The 5fσ level of He⁺ beside an antiproton at R = 20 bohr

An electron in ℝ³ has H = −½Δ − 2/r_A + 1/r_B in atomic units, with A and B fixed 20 apart. In ξ = (r_A+r_B)/20 and η = (r_B−r_A)/20, 5fσ has axial angular momentum m = 0, one node in ξ and 3 nodes in η. We enclose the 5fσ eigenvalue E.

Bounds are rounded outwards (lower ones down, upper ones up). Gaps and percentages come from the printed numbers, unless stated otherwise.

At R = 0 the level is the 5f state of charge 1, at −1/50. At large R, 5fσ becomes A's n = 5 parabolic state with n₁ = 1, n₂ = 3, at −2/25.

With E = −(1/200)p², 2r_Ar_B(H−E) splits into
X = −∂(ξ²−1)∂ + p²(ξ²−1) − 20ξ on ξ > 1 and Y = −∂(1−η²)∂ + p²(1−η²) − 60η on |η| < 1.
Let α be X's second eigenvalue, and β Y's fourth. Both grow with p, and they cancel at the p of 5fσ. So any p and λ with α ≥ λ ≥ −β prove E ≥ −(1/200)p², and the reverse inequalities prove the reverse.

For a lower bound take p = 2.4 and λ = −13.4, and put ν = 20/2p = 25/6 and x = 4.8(ξ−1). Expand in Laguerre functions, f = e^(−x/2) Σ cₖLₖ(x). X is the diagonal 9.6(k+1/2) − ν(ν−1) − 20, plus D†D with D = x d/dx + x/2 − 19/6. D†D is a sum of squares that link neighbouring k. Dropping the squares that reach k ≥ 3 can only lower X + 13.4. It leaves a diagonal tail ≥ 13.8 and this form, exact in the proof and rounded here:
−14.99c₀² − 5.394c₁² + 4.206c₂² + (3.167c₀ + c₁)² + (2.167c₁ + 2c₂)².
Gaussian elimination, here and below on the exact form, gives the pivots −4.97 (c₀), 2.32 (c₁), 0.108 (c₂). Each negative one counts an eigenvalue under λ, and with one negative pivot, α ≥ −13.4.

On series Σ (2l+1)uₗPₗ(η) of Legendre polynomials, Y − 13.4 has the form Σ [(2l+1)(l²+l−73.4)uₗ² + 60(l+1)(uₗ−uₗ₊₁)² + 5.76(l+1)(l+2)(uₗ−uₗ₊₂)²/(2l+3)]. Dropping the squares that reach l ≥ 11 leaves a tail ≥ 58.6 and this symmetric 11×11 band matrix:
l | diagonal | to l+1 | to l+2 | pivot
0 | −9.56 | −60 | −3.84 | −9.56
1 | −27.29 | −120 | −6.912 | 349
2 | −23.29 | −180 | −9.874 | −48.1
3 | 9.912 | −240 | −12.8 | 698
4 | 84.98 | −300 | −15.71 | 28.2
5 | 214.0 | −360 | −18.61 | −3059
6 | 409.0 | −420 | −21.50 | 492
7 | 682.0 | −480 | −24.40 | 329
8 | 1045 | −540 | −27.28 | 289
9 | 1480 | −600 | – | 328
10 | 1396 | – | – | 87.2
With 3 negative pivots, β ≥ 13.4 and E ≥ −(1/200)(2.4)² ≥ −0.02880.

For an upper bound keep every square, but set the coefficients with k ≥ 3 or l ≥ 11 to zero, which can only raise α and β. At p = 2.36, λ = −13.5 and ν = 250/59, X + 13.5 gives
−15.50c₀² − 6.057c₁² + 3.383c₂² + (3.237c₀ + c₁)² + (2.237c₁ + 2c₂)² + (1.237c₂)²,
with pivots −5.02 (c₀), 2.04 (c₁), −0.916 (c₂), so α < −13.5. Y − 13.5 gives Σ [(2l+1)(l²+l−73.5)uₗ² + 60(l+1)(uₗ−uₗ₊₁)² + 5.5696(l+1)(l+2)(uₗ−uₗ₊₂)²/(2l+3)]:
l | diagonal | to l+1 | to l+2 | pivot
0 | −9.787 | −60 | −3.713 | −9.79
1 | −27.82 | −120 | −6.684 | 340
2 | −24.24 | −180 | −9.548 | −50.6
3 | 8.560 | −240 | −12.38 | 662
4 | 83.24 | −300 | −15.19 | 21.1
5 | 211.9 | −360 | −17.99 | −4161
6 | 406.5 | −420 | −20.79 | 476
7 | 679.1 | −480 | −23.59 | 313
8 | 1042 | −540 | −26.38 | 248
9 | 1506 | −600 | – | 157
10 | 2085 | – | – | −697
With 4 negative pivots, β < 13.5 and E < −0.02784.

Keeping N Laguerre and L Legendre terms, and tuning p, gives these bounds on E. The spreads are the distances between the two bounds on α, and on β, at the true p.
N | L | α spread | β spread | lower | upper | gap/(−E) | time
0 | 0 | – | – | −0.641 | none | – | 9 ms
3 | 5 | 0.2 | 62 | −0.190 | −0.002 | 664% | 10 ms
3 | 7 | 0.2 | 27 | −0.0864 | −0.0149 | 253% | 10 ms
3 | 9 | 0.2 | 4 | −0.0337 | −0.0264 | 26% | 20 ms
3 | 11 | 0.2 | 0.2 | −0.02873 | −0.02813 | 2.1% | 30 ms
4 | 13 | 0.0002 | 0.001 | −0.0283162 | −0.0283143 | 0.0067% | 30 ms
5 | 15 | 1×10⁻⁶ | 2×10⁻⁶ | −0.0283146056 | −0.0283146006 | 1.8×10⁻⁵% | 20 ms
6 | 17 | 2×10⁻⁸ | 2×10⁻⁹ | −0.028314601616 | −0.028314601573 | 1.5×10⁻⁷% | 30 ms
The first row, with no squares, solves 6p + 10/p − 100/p² = 68. With long cuts but one whole group of squares omitted, the bound is −0.251 without 60(1−η) (786% too low), −0.0377 without p²(1−η²) (33% too low) and −0.0353 without D†D (25% too low).

Uncertified, the eigenfunctions of X and Y for 5fσ have ⟨ξ⟩ = 1.716, ⟨ξ²⟩ = 3.451, ⟨η⟩ = 0.362 and ⟨η²⟩ = 0.295. So ⟨1/r_A⟩ = (1/10)(1.716 + 0.362)/(3.451 − 0.295) = 0.0658, ⟨1/r_B⟩ = (1/10)(1.716 − 0.362)/(3.451 − 0.295) = 0.0429. Their unrounded values give ⟨−½Δ⟩ = 0.0605 and, by the virial theorem, dE/dR = −0.0016.

Changing B's charge at R = 20, cuts that reach a gap of 0.01% before rounding give:
Z_B | p | N | L | E
0 | 4.0 | 5 | 13 | [−0.080002, −0.079999]
−0.25 | 3.6 | 5 | 13 | [−0.065381, −0.065379]
−0.5 | 3.2 | 5 | 13 | [−0.051959, −0.051957]
−0.75 | 2.8 | 4 | 13 | [−0.039604, −0.039600]
−1 | 2.4 | 4 | 13 | [−0.028317, −0.028314]
−1.25 | 1.9 | 4 | 13 | [−0.018212, −0.018209]
−1.5 | 1.4 | 4 | 14 | [−0.0095518, −0.0095513]